Two-mode Dicke model of 20 qubits with a diamagnetic term

N = 20 qubits with Pauli matrices X, Y, Z couple to two untruncated modes through q = a + a†, q′ = b + b† and y = ΣXᵢ/√N. In units of a's quantum,
H = a†a + 4b†b + 0.5ΣZᵢ + 0.25q² + 0.2qy + 0.3q′y.
Enclose the ground energy E over all spin sectors, and ⟨q²⟩.

Bounds and percentage ranges are rounded outwards (lower ends down, upper ends up), and product states' energies are rounded up. Gaps and percentage errors come from the printed numbers.

With |A|² = A†A, a†a = |a − a†|²/4 + q²/4 − 1/2, so the commuting coordinates x = (q, q′, y) have the potential xᵀKx/4, with K = [2, 0, 0.4; 0, 4, 0.6; 0.4, 0.6, 0]. The qubits' splitting is Δ = 1. If their total spin were an oscillator (Holstein–Primakoff), the squared frequencies would be the eigenvalues of diag(1, 4, 1)(K + diag(0, 0, 1)), so z³ − 19z² + 48.4z − 26.56 = 0 and z ≈ 0.775, 2.13, 16.1. The unrounded roots estimate E as (Σ√z − 6)/2 − 10 ≈ −9.824245. A product state with ⟨X⟩ = 0, and each mode in its best Gaussian state, gives E ≤ −9.792893. Ritz's method on 19866 permutation-symmetric states about it gives E ≤ −9.824155, a gain of C ≈ 0.0313.

From below, subtract |A|²/4 for one operator A on each mode and each qubit, as if the ground state were a Gaussian in x.
For a: A = (a − a†) + 1.403q − 0.004q′ + 0.17y. Its commutator leaves (1.403 − 1)/2 = 0.2015.
For b: A = 2(b − b†) − 0.008q + 1.996q′ + 0.243y. Its commutator leaves (3.992 − 4)/2 = −0.004.
For a qubit: A = −icY + 1.003(X − y/√20) + (0.17q + 0.121q′ + 0.956y)/√20. Its own X has the weight 1.003 + (0.956 − 1.003)/20 = 1.00065, so c = 1/1.00065 ≈ 0.9993504 makes the commutator supply 0.5Z. In the sum over the group, Σ(X − y/√N)² = N − y² and its cross terms cancel, so the group costs 20(c² + 1.003²)/4 ≤ 10.023552.
Let W's rows be the linear forms in x that end each A. What is left of K is
K + diag(0, 0, 1.003²) − WᵀW = [0.002627, 0.00101, 0.000914; 0.00101, 0.001327, −0.000024; 0.000914, −0.000024, 0.004124].
That is positive semidefinite, with the nonzero pivots 0.0026, 9.4e-4, 0.0037, so E ≥ 0.2015 − 0.004 − 10.023552 = −9.826052.

With more digits, and with parts of W left out:
restriction | lower bound | gap/C | time
no x in the modes' A (adiabatic) | −12.501 | 86 | 20 ms
W diagonal | −10.346 | 17 | 20 ms
no q or q′ in the qubits' A | −9.838 | 0.44 | 20 ms
no y in the modes' A | −9.916 | 2.9 | 20 ms
no restriction | −9.824168 | 4.2e-4 | 10 ms
The oscillator estimate is too low by 0.24% to 0.29% of C.

Re-optimized squares give H + 0.01q² ≥ −9.816924 and H − 0.01q² ≥ −9.83149. Subtracting E ≤ −9.824155 and dividing shows 0.7231 ≤ ⟨q²⟩ ≤ 0.7335 in the ground state, where a's vacuum has 1.

With one thing changed, and C taken afresh in each row:
change | product state's energy (⟨X⟩ = 0) | oscillator estimate | E | gap/C
mode–qubit couplings × 0.25 | −9.7928932 | −9.7947563 | [−9.7947564, −9.7947560] | 2.1e-4
× 0.5 | −9.7928932 | −9.8004173 | [−9.8004137, −9.8004127] | 1.3e-4
× 0.75 | −9.7928932 | −9.8101044 | [−9.8100824, −9.8100792] | 1.9e-4
× 1.5 | −9.79289 | −9.86928 | [−9.86872, −9.86861] | 0.0015
× 2 | −9.79289 | −9.95125 | [−9.94761, −9.94666] | 0.0062
each N × 4 | −39.7928932 | −39.8242451 | [−39.8242270, −39.8242226] | 1.4e-4
each N × 20 | −199.7928932 | −199.8242451 | [−199.8242456, −199.8242406] | 1.6e-4